Closed-form bounds for m-xylylene in the Hubbard model

The molecule is C₈H₈, with the SMILES [CH2]c1cccc([CH2])c1. Its eight carbons, numbered in that order, have one π orbital each, and the eight bonds are 1–2–…–7, 2–8 and 6–8. The Hamiltonian is H = −t Σ hᵢⱼ + U Σ nᵢ↑nᵢ↓, where hᵢⱼ = Σσ (c†ᵢσ cⱼσ + h.c.) hops along a bond. Here t = 1 and U = 1, so energies are in units of t.

We bracket E₀, the lowest energy of this finite lattice model with eight π electrons, from the bond graph and its spectrum. Working figures are rounded, while bounds come from interval arithmetic.

Bounds are rounded outwards (lower ones down, upper ones up), and working figures to the nearest. Gaps and percentages come from the printed bounds.

The graph is bipartite, with the five atoms 1, 3, 5, 7 and 8 on one sublattice and three on the other, so by Lieb's theorem the ground state has spin 1. Its adjacency matrix A has two zero eigenvalues, and the others are ±x, where y = x² solves y³ − 8y² + 18y − 12 = 0. So x = 2.1753, 1.4142 and 1.1260. Dropping the repulsion gives E₀ ≥ −2Σx ≥ −9.432.

Langer and Mattis's bound splits H − 2 by spin, into two copies of Tσ + 0.25Σsᵢ(nᵢσ − ½), where Tσ is one spin's hopping and sᵢ = 2nᵢ,−σ − 1 = ±1 is conserved. With s the diagonal matrix of those signs, each is at least −½tr√(A² + 0.0625 − 0.25(As + sA)). Changing sign on one sublattice reverses only the last term, so by concavity it can be dropped:
E₀ ≥ 2 − tr√(A² + 0.0625) ≈ 2 − 2(2.1896 + 1.4361 + 1.1534) − 2×0.25 = −8.0582, and the certified bound is E₀ ≥ −8.059.

Counting closed walks avoids the eigenvalues. From tr A² = 16, Jensen's inequality gives E₀ ≥ 2 − 8√(2 + 0.0625) ≥ −9.490. The graph has eight bonds, 10 two-bond paths, 10 three-bond paths, two three-armed stars and one 6-cycle, so tr A⁴ = 2×8 + 4×10 = 56 and tr A⁶ = 2×8 + 12×10 + 6×10 + 12×2 + 12×1 = 232. The Gauss rule with these moments of y = x² has nodes at the roots of y² − 5y + 3, 0.697 and 4.303, with weights 5.109 and 2.891. It can only overestimate √(y + 0.0625), whose fourth derivative is negative, so E₀ ≥ −8.493, which recovers 70% of the 1.431 that Jensen lost.

For upper bounds, let the two spins fill the negative levels of −A with opposite staggered potentials ±Δ. At Δ = 0.2, with ω = √(x² + Δ²), each eigenvalue ±x contributes −x²/ω to the hopping energy and Δ/ω to the total staggered moment.

x | eigenvalues | ω | x²/ω | Δ/ω
2.1753 | 2 | 2.1845 | 2.1661 | 0.0916
1.4142 | 2 | 1.4283 | 1.4002 | 0.1400
1.1260 | 2 | 1.1436 | 1.1087 | 0.1749
0.0000 | 2 | 0.2000 | 0.0000 | 1.0000

The hopping energy is −9.3500, and the moment per atom is m = 0.35163. Each atom's double occupancy is (1 − mᵢ²)/4, and uneven moments only lower the total, so this spin-density wave's repulsion is at most 2(1 − m²) ≈ 1.7527, and E₀ ≤ −7.597. A self-consistent unrestricted determinant reaches −7.690, with |n↑ − n↓| = 0.67 (1, 7), 0.35 (8), 0.28 (3, 5) and 0.08 (2, 4, 6) on the atoms in brackets.

A product of singlets puts the six-electron ground state on the hexagon {2, 3, 4, 5, 6, 8} (at most −6.6011), and leaves one electron on each of atoms 1 and 7. The other two bonds average to zero, so E₀ ≤ −6.601.

With the unrestricted determinant, −8.059 ≤ E₀ ≤ −7.690, a gap of 4.8% of that state's binding energy from separate atoms. Redoing the closed-form constructions at other U gives:

U | E₀ ≥ | ≤ spin-density wave | ≤ product of singlets | gap to the best of these
0.5 | −8.714 | −8.502 | −7.275 | 2.5%
2 | −6.929 | −5.928 | −5.409 | 17%
4 | −5.265 | −3.665 | −3.668 | 44%
8 | −3.400 | −1.954 | −2.048 | 66%
16 | −1.903 | −0.994 | −1.060 | 80%